Two electrons in a prolate quantum dot

Two electrons in a trap with frequencies 2, 2 and 1 have the relative Hamiltonian H = p² + ¼[4(x² + y²) + z²] + λ/r on ℝ³, in oscillator units, with λ = 4. E₁ ≤ E₂ ≤ … are its triplet levels that are odd in z, with angular momentum 0 about that axis.

Bounds, including ρ, are rounded outwards (lower ones down, upper ones up). Gaps come from the printed numbers.

At λ = 0, the levels (i + ½) + 2(j + 1), with i odd and j = 0, 2, …, begin with 3.5 at (1, 0), 5.5 at (3, 0), 7.5 at (1, 2), 7.5 at (5, 0) and 9.5 at (3, 2). The tangent 4/r ≥ 6/2.39 − 2r²/2.39³ takes 0.5860 off each squared trap frequency, leaving modes 0.6434 and 1.8477. So E₁ ≥ 5.323 from 2.5105 + 1.5 × 0.6434 + 1 × 1.8477 and E₂ ≥ 6.610 from 2.5105 + 3.5 × 0.6434 + 1 × 1.8477.

Trial functions are rᵏ Y(l, m = 0) exp(−0.35r²), with θ the angle from the z axis and |l| ≤ k ≤ D. H sends rᵏ to [l(l + 1) − k(k + 1)]rᵏ⁻² + λrᵏ⁻¹ + (1.4k + 2.1)rᵏ + (0.51 − 0.75 cos²θ)rᵏ⁺², and between l = 1, 3 and 5, cos²θ has diagonal 3/5, 23/45, 59/117 and couplings √(12/175) and √(400/6237).

Levels rise with λ, and if Eₙ₊₁ ≥ ρ, a state with mean η < ρ and variance σ² proves Eₙ ≥ η − σ²/(ρ − η). So start from E₅ ≥ 9.5, and raise λ while the Ritz value of E₄ (D = 28) stays under that.
λ | Ritz values just below η | η − σ²/(ρ − η) | from here on
4 | 5.62, 7.33, 9.07 | 9.3775 − (1.2×10⁻¹¹)/(9.5 − 9.3775) | E₄ ≥ 9.377

At λ = 4, take ρ = 9.377. On the lowest three Ritz vectors, each negative eigenvalue μ of H − ρ against (H − ρ)² gives one of Lehmann's lower bounds ρ + 1/μ, from E₃ down. E₁'s gap is relative to its Coulomb shift 2.12.
D | functions | E₃ | E₂ | E₁ | σ² for E₁ | gap | time
4 | 6 | [6.92, 9.67] | [5.57, 7.82] | ≤ 5.686 | 0.29 | – | 20 ms
6 | 12 | [7.23, 9.26] | [5.61, 7.43] | [5.18, 5.63] | 0.047 | 21% | 20 ms
8 | 20 | [8.02, 9.13] | [7.242, 7.341] | [5.6214, 5.6232] | 0.0051 | 0.085% | 20 ms
12 | 42 | [9.018, 9.068] | [7.32747, 7.32818] | [5.6226131, 5.6226207] | 2.8×10⁻⁵ | 0.00036% | 20 ms
16 | 72 | [9.06518, 9.06577] | [7.3280723, 7.3280764] | [5.622618902, 5.622618927] | 9.0×10⁻⁸ | 1.2×10⁻⁶% | 40 ms
For E₁ alone, ρ = 6.610 would have served too. E₁'s trial state has weights 0.8350, 0.1510, 0.0131, 0.0008 in l = 1, 3, 5, 7, and under 0.0001 in each other l.